# Onsager's bound, improved by the squares of the random-phase approximation: the valence electrons of AlH⁻ at 1.94 Å

AlH⁻, with its nuclei 1.94 Å apart along z. We keep 5 electrons in 5 localized ROHF/cc-pVTZ orbitals of the doublet, and freeze the other 10. Filled in the mean field: 1 = s(Al), 2 = σ(Al–H). Half filled: 3 = px(Al). Empty: 4 = py(Al), 5 = σ*(Al–H).

H = Σ h_pq E_pq + ½ Σ (pq|rs) (E_pq E_rs − δ_qr E_ps), where E_pq = a†_p↑ a_q↑ + a†_p↓ a_q↓. It is defined by these rounded integrals, in millihartree, with h_pq = h_qp and (pq|rs) = (qp|rs) = (rs|pq). Any others are zero.
h11 = −1165, h22 = −1318, h33 = −918, h44 = −995, h55 = −940, h12 = −106, h15 = −90, h25 = 27
(11|11) = 340, (11|22) = 220, (11|33) = 270, (11|44) = 302, (11|55) = 273, (22|22) = 487, (22|33) = 220, (22|44) = 241, (22|55) = 393, (33|33) = 259, (33|44) = 250, (33|55) = 243, (44|44) = 312, (44|55) = 270, (55|55) = 370
(12|12) = 9, (13|13) = 53, (14|14) = 64, (15|15) = 38, (23|23) = 8, (24|24) = 9, (25|25) = 98, (34|34) = 15, (35|35) = 14, (45|45) = 18
(11|12) = 1, (11|15) = −14, (11|25) = 38, (22|12) = 23, (22|15) = 53, (22|25) = −105, (33|12) = 8, (33|15) = 10, (33|25) = 23, (44|12) = 11, (44|15) = 14, (44|25) = 30, (55|12) = 15, (55|15) = 31, (55|25) = −56
(12|15) = 16, (12|25) = 6, (13|23) = 7, (13|35) = 11, (14|24) = 9, (14|45) = 16, (15|25) = −7, (23|35) = 9, (24|45) = 11

Proved bounds are rounded outwards, the gaps between them come from the printed numbers, and a number after “at most” is rounded up. Means, estimates and other approximate numbers below are rounded one at a time, so a list of them can miss its exact total in the last digit, and one that shows as zero may just be small. The bounds and gains that are used to compare choices come from unrounded coefficients, so a proof with rounded ones can differ from them. Choices that are combined are tuned again together, so their gains do not simply add.

The aim is to bound the lowest energy E of 5 electrons from below, by writing H as nonnegative operators plus a one-electron operator. Write E12 for E_pq with p = 1 and q = 2, n1 = E11, T12 = E12 + E21 and |A|² = A†A.

## The repulsion as a sum of squares

Measure the densities from their mean-field values: δn1 = n1 − 2, δn2 = n2 − 2, δn3 = n3 − 1, δn4 = n4 and δn5 = n5. Let X_pq be δn_p for p = q and T_pq for p < q, and W = ½ Σ (pq|rs) X_pq X_rs, summed over p ≤ q and r ≤ s. Then H − W = Σ h_pq E_pq + J − S. Here J is the mean field's Hartree potential less its Hartree energy, and S = ½ Σ (pr|rq) E_pq is the self-interaction:
J = −3643.5 + 1390 n1 + 1634 n2 + 1239 n3 + 1336 n4 + 1575 n5 + 56 T12 + 88 T15 − 111 T25
S = 252 n1 + 305.5 n2 + 174.5 n3 + 209 n4 + 269 n5 + 16.5 T12 + 25 T15 − 62.5 T25

Completing the square in each X in turn (a Cholesky factorization) writes W as a sum of squares of Hermitian operators, whose weights are all positive: δn1 170, δn2 172, δn3 19, δn4 19, δn5 7.4, T12 2.9, T13 27, T14 32, T15 1.8, T23 3.5, T24 3.9, T25 6.0, T34 7.5, T35 1.8, T45 2.1. Dropping W, as Onsager did, leaves
H ≥ −3643.5 − 27 n1 + 10.5 n2 + 146.5 n3 + 132 n4 + 366 n5 − 66.5 T12 − 27 T15 − 21.5 T25
A one-electron operator is least when the lowest eigenvectors of its matrix are filled with two electrons each. Its eigenvalues, rounded down, are −80.1, 60.8, 132, 146.5 and 368.6, so E ≥ −3643.5 − 2·80.1 + 2·60.8 + 132 = −3550.1. Here and below, weights and slacks are shown rounded, but the weights' signs and the bounds on the eigenvalues were checked in exact arithmetic.

## A trial state

H is small enough to diagonalize numerically, so we use the ground state and its energy to choose a short trial state, allowing up to seven configurations and 26 determinants in all. For an upper bound, mix these configurations, where |↑↓↑02⟩ means a†_1↑ a†_2↓ a†_3↑ a†_5↑ a†_5↓ acting on the vacuum, and so on:
φ1 = |22↑00⟩
φ2 = |20↑02⟩
φ3 = |02↑20⟩
φ4 = |02↑02⟩
φ5 = |↑↓↑02⟩ − |↓↑↑02⟩
φ6 = |2↑↓0↑⟩ − |2↓↑0↑⟩
φ7 = |00↑22⟩
The determinant |22↑00⟩ has the energy −2·1165 − 2·1318 − 918 + 340 + 487 + 4·220 + 2·270 + 2·220 − 2·9 − 53 − 8 = −3276. By the Slater–Condon rules, the lower triangle of ⟨φi|H + 3276|φj⟩ is
φ1: 0
φ2: 98, 833
φ3: 64, 0, 394
φ4: 38, 9, 18, 979
φ5: 14, −127, 0, −83, 1443
φ6: 13, −63, 0, 16, −11, 688
φ7: 0, 64, 98, 9, 18, 0, 1171
Take ψ = 50 φ1 − 6 φ2 − 8 φ3 − 2 φ4 − φ5 − φ6 + φ7. Then ⟨ψ|H + 3276|ψ⟩ = −62064 and ⟨ψ|ψ⟩ = 2609, so E ≤ −3276 − 62064/2609 ≤ −3299.7.

## Where the slack is

Dropping W treats every X as if it could stay at zero. But in |22↑00⟩ a transition density T_ia, from an orbital i to an emptier orbital a, has ⟨T_ia²⟩ = n_i − n_a, so the loss should be near ½ Σ (n_i − n_a)(ia|ia) = 0.5·53 + 64 + 38 + 0.5·8 + 9 + 98 + 0.5·15 + 0.5·14 = 254. The bounds are in fact about 250.4 apart, of which ⟨W⟩ in ψ is 211.7, and 38.6 is the one-electron operator's mean in ψ above its minimum. Rounding accounts for the remaining 0.1.

## Squares that nearly vanish on the ground state

The de-excitation E_ia gives zero on the mean-field state, so a square built around it wastes little. With a little T_ia added, w E_ia + c T_ia = (w + c) E_ia + c E_ai has the form of an annihilation operator of the random-phase approximation. For any C = Σ c_pq X_pq and w > 0,
|w E_ia + C|²/w = w E_ai E_ia + ½ (T_ia C + C T_ia) + C²/w + ½ [E_ai − E_ia, C].
The two middle terms come out of W. The commutator is a one-electron operator, by [E_pq, E_rs] = δ_qr E_ps − δ_ps E_rq. The first term has to be paid for by the gap between the two orbitals' levels, which are the coefficients of n_i and n_a in the bound on H above. The operator E_ai E_ia is at most 2, and vanishes if a is empty or i is full, so for any split w = u + v with u, v ≥ 0,
2u (2 − n_i) + 2v n_a − w E_ai E_ia ≥ 0.
Subtracting this from H raises level i by 2u and lowers level a by 2v. For an estimate take C = c T_ia alone. It uses up the term ½ K T_ia² of W, where K = (ia|ia), when c + c²/w = K/2, and its commutator c (n_a − n_i) then gains c for each electron that i has more than a. The levels meet when 2w + 2c reaches their gap Δ, which gives c = KΔ/(2K + 2Δ).

| excitation i → a | K | Δ | c | w | estimated gain |
| --- | --- | --- | --- | --- | --- |
| 1 → 3 | 53 | 173.5 | 20.3 | 66 | 20 |
| 1 → 4 | 64 | 159 | 23 | 57 | 46 |
| 1 → 5 | 38 | 393 | 17.3 | 179 | 35 |
| 2 → 3 | 8 | 136 | 4 | 64 | 4 |
| 2 → 4 | 9 | 121.5 | 4 | 57 | 8 |
| 2 → 5 | 98 | 355.5 | 38.4 | 139 | 77 |
| 3 → 4 | 15 | −14.5 | none | none | none |
| 3 → 5 | 14 | 219.5 | 7 | 103 | 7 |

Excitations that share an orbital have to share its distance from the Fermi level, so begin with the best set that share none, leaving out any that gains under a tenth as much as the largest. That is 1 → 4 and 2 → 5, for an estimated gain of 123. Once T_ia² is used up, W can stay positive only if its other terms with T_ia go too. So each further X_pq enters C with about (ia|pq)/(1 + 2c/w), less whatever any other squares already take of that coupling. Since all the levels have to fit around one Fermi level, we take w and its split into u and v from a numerical optimization of every coefficient, and then tune them to suit this rule for C.

For 1 → 4 take u = 23 and v = 0:
92 − 46 n1 − 23 E41E14 ≥ 0
|23 E14 + C14|²/23 ≥ 0, with C14 = 17.7 T14 + 4 T24 + 6 T45
½ [E41 − E14, C14] = −17.7 n1 + 17.7 n4 − 2 T12 − 3 T15

For 2 → 5 take u = 7 and v = 80:
28 − 14 n2 + 160 n5 − 87 E52E25 ≥ 0
|87 E25 + C25|²/87 ≥ 0, with C25 = 34.9 T25 + 21 δn1 − 58 δn2 + 13 δn3 + 17 δn4 − 31 δn5 + 3 T12 − 4 T15
½ [E52 − E25, C25] = −34.9 n2 + 34.9 n5 + 2 T12 + 1.5 T15 − 13.5 T25

Subtract all these nonnegative operators from H. An exact Cholesky factorization confirms that what remains of W is still a sum of squares. Its terms in the T_ia² are roughly
27 T13² + 0.68 T14² + 19 T15² + 4.0 T23² + 3.8 T24² + 0.10 T25² + 7.5 T34² + 7.0 T35²
Dropping it leaves
H ≥ −3763.5 + 36.7 n1 + 59.4 n2 + 146.5 n3 + 114.3 n4 + 171.1 n5 − 66.5 T12 − 25.5 T15 − 8 T25
Its eigenvalues, rounded down, are −22.6, 113.7, 114.3, 146.5 and 175.9, so E ≥ −3763.5 − 2·22.6 + 2·113.7 + 114.3 = −3467.

The lower bound is at most 167.3 below the upper bound. Evaluating each nonnegative part in ψ shows where that slack lies.

| part | slack |
| --- | --- |
| the bound on E41E14 | 1.3 |
| the square for 1 → 4 | 12.2 |
| the bound on E52E25 | 3.2 |
| the square for 2 → 5 | 10.2 |
| what remains of W | 91.5 |
| the one-electron part | 48.8 |
| rounding of the total and of the rows above | 0.1 |

## What to add next

- A square for another excitation takes its exchange integral out of W, but competes for the same gaps.
- The bound on E_ai E_ia is loose when both electrons have moved from i to a. Squares of pair operators can put that slack to use. A plain square leaves a loss of K − 2c = K²/(K + Δ), which is roughly twice the pair's true correlation energy, so they should win back about half of that.
- Any sum q of the δn is an integer, so q(q + 1) ≥ 0 and q(q − 1) ≥ 0. Subtracting a multiple of the first spends some of W to lower those orbitals' levels, and of the second to raise them, which can leave more room for u and v.
- A leftover term in T_ia lets the one-electron part mix i and a without paying any repulsion. Centring the squares on another density adds that density's potential, which can cancel the term.

With every coefficient optimized numerically, the inequalities used so far would give about −3465.8. The table has a selection of candidates. Of the other excitations, we try only the five with the largest estimated gains. The last column is how much each candidate would add to that, optimized in the same way (computed, not proved).

| candidate | evidence | gain |
| --- | --- | --- |
| a square for 1 → 3 | what remains of W's T13² term is 27 in ψ, and level 3 is now 110 above level 1 | 26.8 |
| a square for 1 → 5 | what remains of W's T15² term is 33 in ψ, and level 5 is now 134 above level 1 | 27.9 |
| a square for 2 → 3 | what remains of W's T23² term is 4 in ψ, and level 3 is now 87 above level 2 | 6.2 |
| a square for 2 → 4 | what remains of W's T24² term is 7 in ψ, and level 4 is now 55 above level 2 | 0.9 |
| a square for 3 → 5 | what remains of W's T35² term is 7 in ψ, and level 5 is now 25 above level 3 | 7.4 |
| pair squares for 1 → 4 | ½ K²/(K + Δ) ≈ 9.2 | 3.9 |
| pair squares for 2 → 5 | ½ K²/(K + Δ) ≈ 10.6 | 8.4 |
| an upward shift of levels 1 and 4 | now at 37 and 114 | 8.7 |
| a downward shift of levels 2 and 5 | now at 59 and 171 | 0.0 |
| a downward shift of level 3 | now at 147 | 13.1 |
| an upward shift of level 3 | now at 147 | 0.0 |
| new centres | T15 has the coefficient −26, and level 5 is now 134 above level 1 | 38.1 |

Go through the best candidates in order of gain, keeping each that still adds enough to those already kept, up to three now and two more in a second and last round. What counts as enough is set afresh in each round, from its best gain and the distance to the upper bound. Take new centres, a square for 1 → 5 and a square for 1 → 3, for a bound of about −3393.7.

After that the others would add: a square for 2 → 3, 1.6; a square for 2 → 4, 3.0; a square for 3 → 5, 1.4; pair squares for 1 → 4, 5.6; pair squares for 2 → 5, 9.4; an upward shift of levels 1 and 4, 1.1; a downward shift of levels 2 and 5, 0.0; a downward shift of level 3, 1.1; an upward shift of level 3, 0.0. None of these is much more than a tenth of the distance to the upper bound, so stop there.

## The improved proof

Start again from Onsager's form of H, with new weights and with operators D in place of the C. The weights are found as before, and the D follow the same rule as the C. With that rule and the rounding, the proof can fall short of the optimized bound.

For 1 → 4 take u = 22 and v = 0:
88 − 44 n1 − 22 E41E14 ≥ 0
|22 E14 + D14|²/22 ≥ 0, with D14 = 17.6 T14 + 3 T24 + 6 T45
½ [E41 − E14, D14] = −17.6 n1 + 17.6 n4 − 1.5 T12 − 3 T15

For 2 → 5 take u = 4 and v = 68:
16 − 8 n2 + 136 n5 − 72 E52E25 ≥ 0
|72 E25 + D25|²/72 ≥ 0, with D25 = 33.2 T25 + 19 δn1 − 53 δn2 + 12 δn3 + 16 δn4 − 28 δn5 + 3 T12 − 2.6 T15
½ [E52 − E25, D25] = −33.2 n2 + 33.2 n5 + 1.3 T12 + 1.5 T15 − 12.5 T25

For 1 → 5 take u = 0 and v = 27:
54 n5 − 27 E51E15 ≥ 0
|27 E15 + D15|²/27 ≥ 0, with D15 = 12.7 T15 − 6 δn1 + 25 δn2 + 6 δn3 + 8 δn4 + 15 δn5 + 8 T12 − T25
½ [E51 − E15, D15] = −12.7 n1 + 12.7 n5 + 0.5 T12 − 10.5 T15 + 4 T25

For 1 → 3 take u = 12 and v = 0:
48 − 24 n1 − 12 E31E13 ≥ 0
|12 E13 + D13|²/12 ≥ 0, with D13 = 12.5 T13 + 2 T23 + 4 T35
½ [E31 − E13, D13] = −12.5 n1 + 12.5 n3 − T12 − 2 T15

To recentre, replace each X by X − x in the D and in what remains of W, and each E_ia in its square by E_ia − x_ia/2. These squares stay nonnegative, and the commutators don't change. The x are tuned numerically along with the weights, and x_ia tends to have the opposite sign to the leftover coefficient of T_ia:
−0.2 for δn1, −0.1 for δn2, −0.16 for δn3, 0.36 for δn4, 0.1 for δn5, 0.3 for T12, 0.06 for T15, 0.04 for T25
The old squares minus the new ones is linear in the X, and joins the one-electron part. It is Σ (pq|rs) x_pq (X_rs − ½ x_rs) + ½ Σ w x_ia (T_ia − ½ x_ia). That comes to
−21.1311 + 3.8 n1 + 4.04 n2 + 0.78 n3 + 20.16 n4 + 5.54 n5 + 5.58 T12 + 11.65 T15 + 11.16 T25

Subtract all these nonnegative operators from H. An exact Cholesky factorization confirms that what remains of W is still a sum of squares. Its terms in the T_ia² are roughly
0.98 T13² + 0.32 T14² + 0.23 T15² + 3.7 T23² + 4.1 T24² + 0.45 T25² + 7.5 T34² + 5.7 T35²
Dropping it leaves
H ≥ −3816.6311 + 87.6 n1 + 55.74 n2 + 134.78 n3 + 134.56 n4 + 135.64 n5 − 60.22 T12 − 1.35 T15 − 1.84 T25
Its eigenvalues, rounded down, are 9.3, 133.9, 134.5, 134.7 and 135.6, so E ≥ −3816.6311 + 2·9.3 + 2·133.9 + 134.5 = −3395.7311.

The lower bound is at most 96.1 below the upper bound. Evaluating each nonnegative part in ψ shows where that slack lies.

| part | slack |
| --- | --- |
| the bound on E41E14 | 1.3 |
| the square for 1 → 4 | 12.2 |
| the bound on E52E25 | 2.7 |
| the square for 2 → 5 | 12.5 |
| the bound on E51E15 | 1.7 |
| the square for 1 → 5 | 11.1 |
| the bound on E31E13 | 1.0 |
| the square for 1 → 3 | 15.6 |
| what remains of W | 33.3 |
| the one-electron part | 4.7 |

## Result

So, rounding outwards, −3395.8 ≤ E ≤ −3299.7 is proved for this Hamiltonian. The window is 96.1 millihartree wide, against the 23.7 by which the upper bound lies below the mean-field determinant. Diagonalizing in floating point gives E ≈ −3300.3, which isn't part of the proof.